Heat-bath dynamics of sequences of 4 letters with forbidden neighbours

Each site of an infinite chain holds one of a, b, c, d. There may be no string bd, cc, cd, db, dc or dd. All allowed configurations have equal weight. At rate 1 each site is redrawn given all the others. Bound the generator's gap Δ in equilibrium.

All bounds are rounded outwards (lower ones down, upper ones up). The percentage width comes from the printed bounds, as does the percentage after “at least”, which is rounded down.

Minus the generator is H = Σhᵢ, with projectors hᵢ = 1 − (conditional average over site i). In each context, with a dot for that site, the odds of a:b:c:d are
1:1:1:1 in a·a
1:1:1:0 in a·b b·a b·b
1:1:0:0 in a·c b·c c·a c·b c·c
Elsewhere its value is forced.
The moves connect all fillings of 2 or more sites, so only constants are invariant.

Path coupling gives Δ ≥ κ if a one-site difference between two copies always heals faster, by κ, than it spreads. The same update rule extends to forbidden configurations, so the copies may pass through those. The difference heals at rate 1, and spreads at the total variation by which it shifts a neighbour's law. When the site beyond is a, b, c, d, that is:
difference | either side | worst total
a/b | 1/4, 0, 0, 0 | 1/2
a/c | 1/2, 1/3, 0, 0 | 1
a/d | 3/4, 2/3, 1/2, 0 | 3/2
b/c | 1/3, 1/3, 0, 0 | 2/3
b/d | 2/3, 2/3, 1/2, 0 | 4/3
c/d | 1/2, 1/2, 1/2, 0 | 1
So κ = 1 − 3/2 = −1/2, which fails.

H² is H plus anticommutators, and only nearby ones can be negative. They obey {hᵢ,hⱼ} ≥ −c(hᵢ + hⱼ), with c the largest canonical correlation below 1 between the two sites, given the rest. The leading cases, one for each nonzero value:
context | joint weights | c²
a··a | [[1,1,1,1], [1,1,1,0], [1,1,0,0], [1,0,0,0]] | (16x − 1)(9x − 1)(4x − 1) = 0, x = 1/4
a··b | [[1,1,1,0], [1,1,1,0], [1,1,0,0], [1,0,0,0]] | 72x² − 19x + 1 = 0, x = (19 + √73)/144
a··c | [[1,1,0,0], [1,1,0,0], [1,1,0,0], [1,0,0,0]] | 1/8
b··b | [[1,1,1,0], [1,1,1,0], [1,1,0,0], [0,0,0,0]] | 1/9
So c ≤ 1/2: H² ≥ (1 − 2c)H just fails.

The transfer matrix on a, b, c, d is [[1,1,1,1], [1,1,1,0], [1,1,0,0], [1,0,0,0]]. From (x + 1)(x³ − 3x² + 1) = 0 its top eigenvalue is 2.879, with eigenvector (1, 0.8794, 0.6527, 0.3473). Unrounded, these give P(aa) = 0.150, P(ab) = 0.132, P(ac) = 0.0977, P(ad) = 0.0520, P(ba) = 0.132, P(bb) = 0.116, P(bc) = 0.0859, P(ca) = 0.0977, P(cb) = 0.0859, P(da) = 0.0520, which add up to 1 before rounding.

Upper bounds. A test function Σₓe^(ikx)uₓ gives Δ ≤ f/S, its Dirichlet form over its variance, per site. Below, [w] is 1 where the string w occurs and 0 elsewhere. For u = [a] − [d] at k = π, f sums probability × rate × |change|² over one direction of each move that contributes: (d→a) 0.05199 × 1/4 × 4; (d→b) 0.05199 × 1/4 × 1; (d→c) 0.05199 × 1/4 × 1; a(b→a)a 0.05199 × 1/4 × 1; a(b→a)b 0.04572 × 1/3 × 1; a(b→a)c 0.03393 × 1/2 × 1; a(c→a)a 0.05199 × 1/4 × 1; a(c→a)b 0.04572 × 1/3 × 1; b(b→a)a 0.04572 × 1/3 × 1; b(b→a)b 0.04020 × 1/3 × 1; b(b→a)c 0.02984 × 1/2 × 1; b(c→a) 0.08592 × 1/3 × 1; c(b→a) 0.08592 × 1/2 × 1. S is the Fourier sum of the covariances at all distances, and both come from unrounded values. The best few distinct bounds from each length of string, with k the best multiple of π/2 or π/3 for each u:
u | mean | covariance at distance 0, 1, … | k | S | f | Δ ≤
[a] | 0.431 | 0.245, −0.0361, 0.0222 | π | 0.3791 | 0.2016 | 0.532
[c] | 0.184 | 0.150, −0.0337, 0.0106 | π | 0.2474 | 0.1268 | 0.513
[a] − [c] | 0.247 | 0.553, −0.107, 0.0553 | π | 0.926 | 0.442 | 0.478
[a] − [d] | 0.379 | 0.339, −0.0980, 0.0344 | π | 0.6382 | 0.2666 | 0.418
[ac] | 0.0977 | 0.0882, −0.00955, 0.00224 | π | 0.11577 | 0.11243 | 0.972
[ad] | 0.0520 | 0.0493, −0.00270, 0.00357 | π | 0.0638 | 0.0390 | 0.612
Optimizing u on 2, 3, 4, 5 sites (6, 20, 55, 161 parameters, 0.2 s) gives Δ ≤ 0.358, 0.3438, 0.3436, 0.3436 at k = π.

Lower bounds. Let εₘ be the least nonzero level of m consecutive terms with the worst fixed boundary. Terms more than 1 apart commute, so their products are ≥ 0, and ‖h‖ ≤ 1. Squaring the block and adding its translates, as Knabe did, then gives Δ ≥ (mεₘ − 1)/(m − 1). Gosset and Mozgunov's weights j(m + 1 − j) on the terms give (35/32)(ε₅ − 1/7) at m = 5. A semidefinite program also finds a γ for which H² − γH splits into positive m-term pieces and positive distant products, so Δ ≥ γ.
m | largest matrix | εₘ ≥ | that boundary | Knabe | Gosset–Mozgunov | unknowns in the program | γ | seconds
2 | 10 | 1/2 | a…a | none | none | 20 | 0.111 | 0.09
3 | 30 | 0.4317 | a…a | 0.147 | 0.182 | 243 | 0.325 | 0.2
4 | 85 | 0.4068 | a…a | 0.209 | 0.246 | 2240 | 0.3425 | 4
5 | 246 | 0.3883 | a…a | 0.235 | 0.268 | – | not run | 0.2

So 0.3425 ≤ Δ ≤ 0.3436, a width of 0.32% of the upper bound. The level ε₅ exceeds Δ by at least 13%.